The spin population of C4 in the phenoxyl radical from energy bounds alone

The phenoxyl radical, C₆H₅O, is the planar ring C(O)–CH–CH–CH–CH–CH, numbered 1 to 6 in that order, with O7 on C1. The ring atoms lie on a circle in the yz plane, with z pointing from its centre to C1 and numbers increasing from +z towards +y, and outside bonds are radial. Its bonds, and their symmetric copies, are C1–C2 = 1.45, C2–C3 = 1.38, C3–C4 = 1.41, C1–O7 = 1.25 and C–H = 1.09 Å. Ĥ is the Coulomb Hamiltonian of 7 π electrons (42 more are frozen) in 7 orbitals: π₁² π₂² π₃² π₄¹ of Hartree–Fock (ROHF) in cc-pVDZ, and the 3 virtual π combinations closest to the STO-3G space. Its rounded integrals define a finite-basis problem, not the continuum one. Energies are in mEh, with totals counted from E(ROHF) = −304.957 Eh. The spin-averaged Fock levels are π₁ −541 (31% on C1), π₂ −428 (35% on C4), π₃ −359 (26% each on C3 and C5), π₄ −171 (62% on O7), π₅ 233 (26% each on C2 and C6), π₆ 247 (35% on C4) and π₇ 450 (19% on C1). Percentages are uncertified weights of orbitals on atoms and, below, of vectors in excitations i → a of the ROHF determinant (only the largest are listed).

ψ is the lowest of 404 ²B₁ states (in C₂v), and A is the spin population of C4, n↑ − n↓ on that atom for the largest S_z. Operators are projected on these states. Atomic orbitals are the valence STO-3G functions, projected on the active orbitals and Löwdin-orthogonalized. Enclose ⟨A⟩ in ψ from the concavity of the lowest energy of Ĥ + λA, using a sharp floor under the second level and these trial states, found anew at each λ in fixed orbitals: configuration interaction truncated by excitation rank. Bounds are rounded outwards. Widths are taken from the printed bounds; other table entries, intermediate steps and diagnostics use unrounded values.

As exceptions, the worked example's bounds on ⟨A⟩, its δ, each λ* and ratios quoted in the text come from the printed numbers. The Ritz bound U is rounded up, and Temple's L down.

The ROHF value is 0.103. A's spectrum lies between A₋ = −1 and A₊ = 1. With ψ as a trial state, the lowest ²B₁ level of Ĥ + λ(A − 0.1) obeys E₀(λ) ≤ E₀(0) + λ(⟨A⟩ − 0.1). So ⟨A⟩ is enclosed by a Ritz bound U ≥ E₀(0) and Temple's L = E − σ²/(β − E) ≤ E₀(±λ), where E and σ are a trial state's mean energy and spread. β is the second level (at λ = 0, 48% π₂ → π₄) rounded down, and is proved by an untimed Cholesky factorization after lifting the lowest state. λ is in mEh.

CISDTQ (361 functions) has U = −87.95. At λ = 50, L = −81.458 − 14.636²/(58 + 81.458) ≈ −83.00, so ⟨A⟩ ≥ 0.1 + (−83.00 + 87.95)/50 ≈ 0.19. At λ = −50, L = −102.948 − 19.327²/(48 + 102.948) ≈ −105.43, so ⟨A⟩ ≤ 0.1 + (−87.95 + 105.43)/50 ≈ 0.45.
λ | E | σ | β | L | ⟨A⟩
−200 | −187.77 | 27.6 | 35 | −191.21 | ≤ 0.62
−100 | −125.85 | 22.5 | 45 | −128.83 | ≤ 0.51
−50 | −102.95 | 19.3 | 48 | −105.43 | ≤ 0.45
−20 | −92.92 | 17.4 | 50 | −95.05 | ≤ 0.46
−10 | −90.26 | 16.9 | 52 | −92.26 | ≤ 0.54
0 | −87.95 | 16.3 | 53 | −89.85 | –
10 | −85.99 | 15.9 | 54 | −87.79 | ≥ 0.11
20 | −84.37 | 15.4 | 55 | −86.09 | ≥ 0.19
50 | −81.46 | 14.6 | 58 | −83.00 | ≥ 0.19
100 | −82.16 | 14.6 | 59 | −83.67 | ≥ 0.14
200 | −97.05 | 16.7 | 43 | −99.06 | ≥ 0.04

Summed over excited states, the uncertified curvature −E₀″(0) is χ = 2×0.397²/141 (48% π₂ → π₄) + 2×0.282²/216 (38% π₁ → π₄) + 2×0.199²/298 (36% π₃ → π₅) + 2×0.134²/393 (12% π₁ → π₆) + … ≈ 0.00349. If the uncertainty δ = U − L(0) = 1.90 and χ stayed constant, ±λ would give a width of 2δ/λ + χλ, which is least, 0.23, at λ* = √(3.80/0.00349) ≈ 33. Of the actual 0.26, rounding aside, about 68% comes from curvature, 30% from the errors of L and the rest from the error of U.

For each trial space, trying round λ in a range set by λ*, the excitation gap and A's spread, and with the width in units of 0.211, the distance from ROHF's 0.103 to the uncertified true 0.314:
trial | dimension | ms each | δ | λ* | best λ tried | lower | upper | width
ROHF | 1 | <0.1 | 1100 | 790 | ±200 | A₋ | A₊ | 9.5
CIS | 15 | 0.4 | 640 | 610 | ±500 | A₋ | A₊ | 9.5
CISD | 89 | 0.8 | 67 | 200 | 200, −500 | −0.4 | A₊ | 6.6
CISDT | 239 | 3 | 26 | 120 | ±200 | −0.11 | 0.71 | 3.9
CISDTQ | 361 | 12 | 1.9 | 33 | ±50 | 0.19 | 0.45 | 1.2
CISDTQ5 | 399 | 16 | 0.27 | 12 | ±10 | 0.269 | 0.359 | 0.43

From CISDTQ to CISDTQ5, δ shrinks 7.0-fold and the width 2.9-fold. The ROHF value, 0.1027, is first excluded by CISDTQ, and CISDTQ5 proves that correlation in this space raises ⟨A⟩ by 0.166 to 0.257. ⟨A⟩ is positive, as CISDTQ is the first to prove. Of the uncertified shift, 0.211, changes of spin occupation (chiefly π₂ +0.039, π₃ +0.013, π₄ −0.143, π₅ +0.022 and π₆ +0.048) supply 0.018. The other 0.193 is off-diagonal, A_pq times the spin density matrix, with its largest terms from π₂–π₆ (2×0.351×0.185 ≈ 0.13), π₄–π₆ (2×0.190×0.122 ≈ 0.046) and π₂–π₄ (2×0.190×0.0803 ≈ 0.031).